Lowest energy at 8 flux quanta per cell in a rectangular lattice with plane group p2mg

A spinless charge in the infinite plane has H = (−i∇ − A)² + V, with

V = −0.2 C₁ − 0.2 C₂
C₁ = cos y
C₂ = sin x sin y

The coordinates are the phases bᵢ·r of the cell's reciprocal basis, so ∇² = ∂x² + 1.5∂y², with energies in units of ħ²b₁²/2m. Reciprocal vectors G = (h, j) have integer entries, and |G|² = h² + 1.5j². Lengths are in units of 1/b₁. The field B = curl A is uniform, and B times the cell's area is 2π × 8. Bound the bottom E₀ of the spectrum.

Bounds are rounded outwards (lower ones down, upper ones up) unless marked ≈, and the factors exp(−X/2) and √(1 − exp(−X)) below are rounded up. Percentages come from the printed numbers.

The cell's area is 4π²/√1.5, so B ≈ 1.5593936, and without V the Landau levels are (2n + 1)B. Term by term V ≥ −(0.2×1 + 0.2×1) = −0.4, and subdividing the cell proves V ≥ v = −0.283. Hence E₀ ≥ B + v ≥ 1.276. By the diamagnetic inequality, E₀ is also at least its value with no field, which plane waves put above −0.018. To mix the two, let K = (−i∇ − A)² ≥ B and write H = 0.9K + (0.1K + V). The bracket is at least the bottom of −0.1∇² + V, which plane waves put above −0.113. So E₀ ≥ 0.9B − 0.113 ≥ 1.290, better than either.

Let P project on the lowest Landau level. It turns a wave exp(iG·r) into exp(−X/2) times a unitary, with X = |G|²/2B. These are the waves of V and V²:

wave | G² | sum of coefficients' sizes ≤ | X | exp(−X/2) ≤
C₁ | 1.5 | 1 | 0.4810 | 0.787
C₂ | 2.5 | 1 | 0.8016 | 0.670
C₃ = cos 2x | 4 | 1 | 1.283 | 0.527
C₄ = cos 2y | 6 | 1 | 1.92 | 0.383
C₅ = sin x sin 2y | 7 | 1 | 2.244 | 0.326
C₆ = cos 2x cos 2y | 10 | 1 | 3.206 | 0.202

So ‖PVP‖ ≤ 0.2×0.787 + 0.2×0.67 = 0.2914. Each wave leaks out of the level with amplitude √(1 − exp(−X)), so the squared coupling to higher levels is at most (0.2×0.618 + 0.2×0.743)² ≤ 0.0741. It's also at most ‖PV²P‖, and
V² = 0.03 − 0.01 C₃ + 0.01 C₄ + 0.04 C₅ + 0.01 C₆
makes that at most 0.03 + 0.01×0.527 + 0.01×0.383 + 0.04×0.326 + 0.01×0.202 ≤ 0.0542. The two blocks of H are at least B − 0.2914 ≥ 1.2679 and 3B + v ≥ 4.3951. The 2×2 matrix with that diagonal and squared coupling 0.0542 gives E₀ ≥ 1.250, which is no improvement. From above, the level's Gaussian state damps each wave by exp(−X). Centred at (1/2, 1/6)π, where C₁ ≈ 0.866 and C₂ ≈ 0.500, it gives E₀ ≤ 1.408.

The unitaries for (1, 0) and (0, 1) commute up to exp(±2πi × 1/8), so they reduce to 8×8 clock and shift matrices, times phases exp(iθ₁) and exp(iθ₂). Now let P keep N levels. At each θ, Ritz's method gives an upper bound. Any E < (2N + 1)B + v is a lower one if no eigenvalue falls below it on subtracting [PV²P − (PVP)²]/[(2N + 1)B + v − E] (Schur). The best state's energy is stationary in θ, so a grid of half-spacing δ misses it by at most ½Σ|V(G)|(|h| + |j|)²δ² ≈ 0.500δ², an allowance that the lower bounds include.

N | (2N + 1)B + v | E₀ ≥ | E₀ ≤ | width/(B − E₀) | allowance for θ | time
1 | 4.40 | 1.3736 | 1.3759 | 1.2% | 2.6×10⁻⁵ | 0.5 s
2 | 7.51 | 1.37457 | 1.37544 | 0.47% | 2.6×10⁻⁵ | 0.6 s
4 | 13.75 | 1.374649 | 1.374681 | 0.017% | 2.6×10⁻⁵ | 0.6 s

So 1.374649 ≤ E₀ ≤ 1.374681, and the lattice lowers the energy by between 0.184712 and 0.184745. The lowest level's upper bound alone finds 99% of the proved 0.184712. At other fields:

flux quanta | B | E₀ | B − E₀
0 | 0 | [−0.018, −0.017] | [0.017, 0.018]
4 | 0.7797 | [0.636, 0.637] | [0.142, 0.144]
8 | 1.5593936 | [1.374649, 1.374681] | [0.184712, 0.184745]
16 | 3.1188 | [2.900, 2.902] | [0.216, 0.219]